Seven quantum particles joined as a network of 16 bonds: bounds from springs

Seven distinguishable particles of mass 1 move in the one-dimensional continuum at zero total momentum. They are bonded along 12, 13, 14, 15, 16, 17, 25, 26, 27, 34, 36, 37, 45, 47, 56, 67, and H = Σpᵢ²/2mᵢ + Σ_bonds v(r), with ħ = 1. Bound the ground-state energy E for v = √r and v = r⁶.

Bounds are rounded outwards (lower ones down, upper ones up), and the constants in their formulas in the safe direction. Percentages come from the printed numbers.

If the kinetic energy is at least Σap², with each p conjugate to its bond, then E is at least the sum of the lowest levels e(a) of ap² + v. The naive split divides each particle's 1/2m equally among its bonds. Any springs kr²/2 on the bonds give a split that wastes nothing: if their ground state has ⟨r²⟩ = (1/2)D on a bond, then a = kD²/2 and p = Σₗ⟨rₗ·r⟩pₗ/⟨r²⟩ (optimized Hall–Post). In the tables D, a and e are rounded down in turn, and sums count each bond of a row. For k = 1 the normal modes' z = ω² solve (z − 4)(z − 5)(z − 6)(z − 7)(z² − 10z + 22) = 0, and are 3.27, 4, 5, 6, 6.73, 7, so Σω = ΣD ≈ 13.73.
bonds | naive a | D | a
12, 13 | 1/12 + 1/8 = 5/24 | 0.83986 | 0.35268
14, 15 | 1/12 + 1/8 = 5/24 | 0.83859 | 0.35161
16, 17 | 1/12 + 1/10 = 11/60 | 0.79143 | 0.31318
25, 34 | 1/8 + 1/8 = 1/4 | 0.90742 | 0.41170
26, 37 | 1/8 + 1/10 = 9/40 | 0.86282 | 0.37222
27, 36 | 1/8 + 1/10 = 9/40 | 0.87754 | 0.38503
45 | 1/8 + 1/8 = 1/4 | 0.92386 | 0.42675
47, 56 | 1/8 + 1/10 = 9/40 | 0.87371 | 0.38168
67 | 1/10 + 1/10 = 1/5 | 0.82701 | 0.34197

For v = √r, scaling gives e(a) ≥ 1.05961 a^(1/5). The best springs obey k ∝ 1/D^(3/4), solved by iteration (0.05 s) and rounded.
bond | naive e | e at k = 1 | tuned k | D | a | e
12 (×2) | 0.774 | 0.86024 | 0.95 | 0.86605 | 0.35627 | 0.86198
14 (×2) | 0.774 | 0.85972 | 0.95 | 0.86859 | 0.35836 | 0.86299
16 (×2) | 0.754 | 0.84004 | 1 | 0.80753 | 0.32605 | 0.84684
25 (×2) | 0.803 | 0.88728 | 0.88 | 0.95378 | 0.40026 | 0.88229
26 (×2) | 0.786 | 0.86957 | 0.93 | 0.89488 | 0.37237 | 0.86964
27 (×2) | 0.786 | 0.87547 | 0.91 | 0.91153 | 0.37805 | 0.87227
45 | 0.803 | 0.89367 | 0.87 | 0.97488 | 0.41342 | 0.88802
47 (×2) | 0.786 | 0.87394 | 0.91 | 0.91121 | 0.37778 | 0.87215
67 | 0.767 | 0.85495 | 0.96 | 0.85046 | 0.34717 | 0.85754
Summing over bonds gives E ≥ 12.496 (naive), 13.88114 (k = 1) and 13.88188 (tuned k). Parabolas α + 0.98 kr²/2 that touch v lie above it, so envelope theory gives Σα + (1/2)Σω ≤ 9.825 + 6.619 × √0.98, and E ≤ 16.378. A Gaussian with variances sD has ⟨H⟩ ≤ 1.6546/s + 12.777 s^(1/4), so E ≤ 14.003 at s = 0.591. Write it as exp(−ρ²/4s). Any function of this hyperradius ρ sees at most −1.1031∇² + 8.4293 √ρ in 6 dimensions, the operator that reproduces those terms, so E ≤ 13.968.
Thus 13.88188 ≤ E ≤ 13.968. Relative to the best upper bound, the three splits fall short by 11%, 0.62% and 0.62%, and the envelope misses by 17%. Tuning the springs closes under 1% of the gap left at k = 1.

For v = r⁶, scaling gives e(a) ≥ 1.1448 a^(3/4). The best springs obey k ∝ D², solved by iteration (0.06 s) and rounded.
bond | naive e | e at k = 1 | tuned k | D | a | e
12 (×2) | 0.3530 | 0.52392 | 0.88 | 0.88960 | 0.34821 | 0.51893
14 (×2) | 0.3530 | 0.52272 | 0.87 | 0.88472 | 0.34048 | 0.51026
16 (×2) | 0.3207 | 0.47926 | 0.81 | 0.85193 | 0.29394 | 0.45700
25 (×2) | 0.4047 | 0.58838 | 0.98 | 0.93456 | 0.42796 | 0.60573
26 (×2) | 0.3739 | 0.54554 | 0.91 | 0.90516 | 0.37278 | 0.54615
27 (×2) | 0.3739 | 0.55956 | 0.94 | 0.91827 | 0.39631 | 0.57181
45 | 0.4047 | 0.60444 | 1 | 0.94630 | 0.44774 | 0.62661
47 (×2) | 0.3739 | 0.55590 | 0.93 | 0.91125 | 0.38612 | 0.56075
67 | 0.3423 | 0.51194 | 0.86 | 0.87940 | 0.33253 | 0.50130
Summing over bonds gives E ≥ 5.8532 (naive), 8.66694 (k = 1) and 8.66917 (tuned k). Parabolas α + 1.16 kr²/2 that touch v lie below it, so envelope theory gives Σα + (1/2)Σω ≥ −2.3501 + 6.5441 × √1.16, and E ≥ 4.6981. A Gaussian with variances sD has ⟨H⟩ ≤ 1.6361/s + 176.03 s³, so E ≤ 9.2465 at s = 0.236. Functions of its hyperradius see at most −1.0908∇² + 0.36673 ρ⁶ in 6 dimensions, so E ≤ 8.9889.
Thus 8.66917 ≤ E ≤ 8.9889. Relative to the best upper bound, the three splits fall short by 35%, 3.6% and 3.6%, and the envelope misses by 48%. Tuning the springs closes under 1% of the gap left at k = 1.